Choosing moments to bound the energy of a C₁₁H₁₁ radical with one hexagon in the Hubbard model

The molecule is C₁₁H₁₁, with the SMILES [CH2]C(=C)c1cccc(C=C)c1. Its 11 carbons, numbered in that order, have one π orbital each, and the 11 bonds are 1–2–3, 4–5–…–10, 2–4, 4–11 and 8–11. The Hamiltonian is H = −t Σ hᵢⱼ + U Σ nᵢ↑nᵢ↓, where hᵢⱼ = Σσ (c†ᵢσ cⱼσ + h.c.) hops along a bond. Here t = 1 and U = 1, so energies are in units of t.

E₀ is the lowest energy of this finite lattice model with 11 π electrons. Which of 10 families of constraints raise a lower bound on it most cheaply?

Bounds are rounded outwards (lower ones down, upper ones up). Unless stated otherwise, gaps and percentages come from the printed numbers.

The Hückel levels are ±2.259, ±1.750, ±1.305, ±0.841, ±0.652 and 0, so 11 free electrons leave an open shell, with one in the orbital at 0, at a total of −13.61. With the interaction, the best determinant found gives E₀ ≤ −11.0048, and a Lanczos vector of spin 1/2 over 213,444 determinants gives E₀ ≤ −11.1941. Their difference, 0.1893, serves as the correlation energy.

A ground state chosen with total Sᶻ = ½ makes the matrix ⟨A†B⟩ positive semidefinite for A, B in any list of operators, and has ⟨A†(Σnᵢ − 11)⟩ = ⟨A†(Sᶻ − ½)⟩ = 0, so the least ⟨H⟩ under these conditions is a lower bound. The first list has 1, cᵢσ, nᵢ, nᵢ↑nᵢ↓, cᵢ↑cᵢ↓, the spins Sᵢ and their adjoints. Averaging over particle–hole conjugation and the symmetry (1↔3) leaves 387 unknown moments, and the bound is −13.6134, which up to rounding is no better than dropping the interaction. No state has the optimal moments found. They make atom 2 empty, single and double with probabilities p₀ = 0.000, p₁ = 1.000 and p₂ = 0.000, for which Cauchy–Schwarz limits √(⟨h₁₂⟩² + ⟨h₂₃⟩² + ⟨h₂₄⟩²) to √(8p₁)(√p₀ + √p₂) = 0.00, yet they have √(1.323² + 1.323² + 0.698²) = 2.00.

At atom 2 the equations of motion are
  [c₂↑, H] = −c₁↑ − c₃↑ − c₄↑ + n₂↓c₂↑,
  [n₂↓c₂↑, H] = n₂↓c₂↑ − (n₂↓c₁↑ − S⁻₂c₁↓ + c†₁↓c₂↑c₂↓) − (n₂↓c₃↑ − S⁻₂c₃↓ + c†₃↓c₂↑c₂↓) − (n₂↓c₄↑ − S⁻₂c₄↓ + c†₄↓c₂↑c₂↓).
They suggest some of these 10 candidates, each taken together with adjoints, spin-rotated images and i ↔ j:
- Hubbard operators: nᵢ↓cᵢ↑ on the 11 atoms
- bond hops: c†ᵢσ cⱼσ′ on the 11 bonds
- bond pairs: cᵢσ cⱼσ′ on the 11 bonds
- spin-dressed electrons: Sᶻᵢcⱼ↑ + S⁻ᵢcⱼ↓ on the 11 bonds
- charge-dressed electrons: nᵢcⱼ↑ on the 11 bonds
- pair-dressed holes: c†ⱼ↓cᵢ↑cᵢ↓ on the 11 bonds
- spin-3/2 operators: S⁺ᵢcⱼ↓ on the 11 bonds
- spin twists: Sᵢ×Sⱼ on the 11 bonds
- distant spin dressings: Sᶻᵢcₖ↑ + S⁻ᵢcₖ↓ on the 14 pairs i, k two bonds apart
- two-site density matrices: ρ ⪰ 0 on the 11 bonds

Each round tries every candidate left. The table gives the share of the remaining gap that it closes, and in brackets the moments that it adds. Of those that close at least 2% and a third of the round's largest share, the best per added moment is kept. A row ends when its family is kept, and too large means over 3500 moments. We stop after six rounds. Figures for sets whose bounds aren't printed use unrounded values.

candidate | round 1 | round 2 | round 3 | round 4 | round 5 | round 6
Hubbard operators | 95% (137) | 92% (107)
bond hops | 82% (594) | 70% (574) | 2% (574) | 9% (511) | 6% (430)
bond pairs | 44% (239) | 25% (219) | 0.1% (219) | 0% (206) | 0% (206) | 3% (180)
spin-dressed electrons | 0% (388) | 50% (358) | 61% (520)
charge-dressed electrons | 61% (363) | 40% (333) | 32% (495) | 17% (771) | 14% (1121) | too large
pair-dressed holes | 51% (341) | 28% (321) | 21% (483) | 13% (784) | 12% (1134) | too large
spin-3/2 operators | 0% (571) | 13% (541) | 8% (703) | 13% (878) | 5% (1131) | too large
spin twists | 0% (186) | 12% (186) | 0% (186) | 1% (173) | 1% (148) | 0.2% (305)
distant spin dressings | 0% (512) | 12% (512) | 38% (677) | 46% (1136)
two-site density matrices | 38% (30)

round | added | moments | largest block | seconds for the kept set | E₀ ≥ | gap/correlation energy
1 | two-site density matrices | 417 | 20 | 0.1 | −12.6835 | 787%
2 | Hubbard operators | 524 | 20 | 0.2 | −11.3110 | 62%
3 | spin-dressed electrons | 1044 | 40 | 0.6 | −11.2397 | 24%
4 | distant spin dressings | 2180 | 65 | 3.4 | −11.2189 | 13%
5 | bond hops | 2610 | 65 | 5.4 | −11.2175 | 12%
6 | bond pairs | 2790 | 65 | 6.0 | −11.2167 | 12%

The spin-dressed electrons work together with the two-site density matrices: they raise the bound by under 0.001 in round 1, but by 0.749 in round 2. Once the Hubbard operators are in, the gain from bond hops falls from 1.048 to 0.002. Leaving one family out of the final set multiplies its gap by 1.03 (two-site density matrices), 6.2 (Hubbard operators), 3.1 (spin-dressed electrons), 1.78 (distant spin dressings), 1.10 (bond hops) and 1.04 (bond pairs).

Here are some uncertified moments of the optima found, beside the symmetry-averaged trial state's. Some spin correlations are left out.

moment | round 1 | round 2 | round 6 | trial state
⟨n₁↑n₁↓⟩ | 0.090 | 0.124 | 0.142 | 0.144
⟨n₂↑n₂↓⟩ | 0.090 | 0.216 | 0.218 | 0.219
⟨n₄↑n₄↓⟩ | 0.052 | 0.201 | 0.217 | 0.222
⟨n₅↑n₅↓⟩ | 0.065 | 0.190 | 0.209 | 0.216
⟨n₆↑n₆↓⟩ | 0.065 | 0.198 | 0.211 | 0.216
⟨n₇↑n₇↓⟩ | 0.065 | 0.189 | 0.209 | 0.216
⟨n₈↑n₈↓⟩ | 0.050 | 0.203 | 0.219 | 0.223
⟨h₁₂⟩ | 1.268 | 1.290 | 1.292 | 1.295
⟨h₂₄⟩ | 0.866 | 0.725 | 0.704 | 0.696
⟨h₄₅⟩ | 1.206 | 1.195 | 1.216 | 1.221
⟨h₄,₁₁⟩ | 1.212 | 1.238 | 1.251 | 1.255
⟨h₅₆⟩ | 1.330 | 1.306 | 1.314 | 1.317
⟨h₆₇⟩ | 1.335 | 1.321 | 1.325 | 1.328
⟨h₇₈⟩ | 1.170 | 1.170 | 1.196 | 1.201
⟨S₁·S₂⟩ | – | – | −0.215 | −0.216
⟨S₂·S₄⟩ | – | – | −0.057 | −0.053
⟨S₄·S₅⟩ | – | – | −0.174 | −0.171
⟨S₄·S₁₁⟩ | – | – | −0.184 | −0.181
⟨S₅·S₆⟩ | – | – | −0.206 | −0.201
⟨S₆·S₇⟩ | – | – | −0.210 | −0.204

With the multipliers checked in interval arithmetic, the families kept give −11.2167 ≤ E₀ ≤ −11.1941. For other values of U, here is the bracket with the first list and Hubbard operators, and the share of it that one more family closes.

U | 2 | 4 | 8 | 16
E₀ ≤ | −9.181 | −6.293 | −3.563 | −1.851
E₀ ≥ | −9.575 | −7.160 | −4.568 | −2.543
bond hops | 3% | 4% | 3% | 2%
bond pairs | 0% | 0% | 0% | 0.2%
spin-dressed electrons | 62% | 55% | 55% | 58%
charge-dressed electrons | 26% | 20% | 17% | 14%
pair-dressed holes | 11% | 7% | 4% | 3%
spin-3/2 operators | 2% | 1% | 0.4% | 0.5%
spin twists | 0% | 0% | 0% | 0%
distant spin dressings | 35% | 26% | 17% | 9%
two-site density matrices | 1% | 0.3% | 0.4% | 0.4%